Two electrons in an elliptic quantum dot

Two electrons in a trap with frequencies 1 and 2 have the relative Hamiltonian H = p² + ¼[x² + 4y²] + λ/r on ℝ², in oscillator units, with λ = 6. E₁ ≤ E₂ ≤ … are its singlet levels that are even in x and even in y.

Bounds, including ρ, are rounded outwards (lower ones down, upper ones up). Gaps come from the printed numbers.

At λ = 0, the levels (i + ½) + 2(j + ½), with i even and j even, begin with 1.5 at (0, 0), 3.5 at (2, 0), 5.5 at (0, 2), 5.5 at (4, 0), 7.5 at (2, 2), 7.5 at (6, 0) and 9.5 at (0, 4). The tangent 6/r ≥ 9/2.32 − 3r²/2.32³ takes 0.9610 off each squared trap frequency, leaving modes 0.1975 and 1.7433. So E₁ ≥ 4.849 from 3.8793 + 0.5 × 0.1975 + 0.5 × 1.7433 and E₂ ≥ 5.244 from 3.8793 + 2.5 × 0.1975 + 0.5 × 1.7433.

Trial functions are rᵏ cos lθ exp(−0.35r²), with θ the angle from the x axis and |l| ≤ k ≤ D, where the two lowest powers of l = 0 enter only as 1 + λr to keep ⟨H²⟩ finite. H sends rᵏ to (l² − k²)rᵏ⁻² + λrᵏ⁻¹ + (1.4k + 1.4)rᵏ + (0.51 − 0.75 cos²θ)rᵏ⁺², and between l = 0, 2 and 4, cos²θ has diagonal 1/2, 1/2, 1/2 and couplings √(1/8) and 1/4.

Levels rise with λ, and if Eₙ₊₁ ≥ ρ, a state with mean η < ρ and variance σ² proves Eₙ ≥ η − σ²/(ρ − η). So start from E₇ ≥ 9.5, and raise λ while the Ritz value of E₆ (D = 28) stays under that.
λ | Ritz values just below η | η − σ²/(ρ − η) | from here on
3.2 | 5.73, 7.08, 7.91, 8.77 | 9.4684 − (4.9×10⁻¹¹)/(9.5 − 9.4684) | E₆ ≥ 9.468
4.8 | 5.10, 6.62, 7.85, 8.73 | 9.3947 − (1.6×10⁻¹¹)/(9.468 − 9.3947) | E₅ ≥ 9.394
6 | 5.65, 7.22, 8.42 | 9.2794 − (8.1×10⁻¹²)/(9.394 − 9.2794) | E₄ ≥ 9.279

At λ = 6, take ρ = 9.279. On the lowest three Ritz vectors, each negative eigenvalue μ of H − ρ against (H − ρ)² gives one of Lehmann's lower bounds ρ + 1/μ, from E₃ down. E₁'s gap is relative to its Coulomb shift 4.15.
D | functions | E₃ | E₂ | E₁ | σ² for E₁ | gap | time
4 | 8 | [7.58, 8.93] | [5.74, 7.59] | [4.02, 5.71] | 0.26 | 41% | 7 ms
6 | 15 | [7.89, 8.56] | [6.94, 7.29] | [5.644, 5.659] | 0.035 | 0.36% | 10 ms
8 | 24 | [8.23, 8.45] | [7.195, 7.233] | [5.65302, 5.65401] | 0.0033 | 0.024% | 20 ms
12 | 48 | [8.4178, 8.4221] | [7.22442, 7.22473] | [5.6536803, 5.6536844] | 1.4×10⁻⁵ | 9.9×10⁻⁵% | 30 ms
16 | 80 | [8.421736, 8.421767] | [7.2246774, 7.2246789] | [5.653683371, 5.653683384] | 4.2×10⁻⁸ | 3.1×10⁻⁷% | 40 ms
Neither 3.5 nor 5.244 could have served as Temple's ρ for E₁. E₁'s trial state has weights 0.5775, 0.3744, 0.0444, 0.0035, 0.0002 in l = 0, 2, 4, 6, 8, and under 0.0001 in each other l.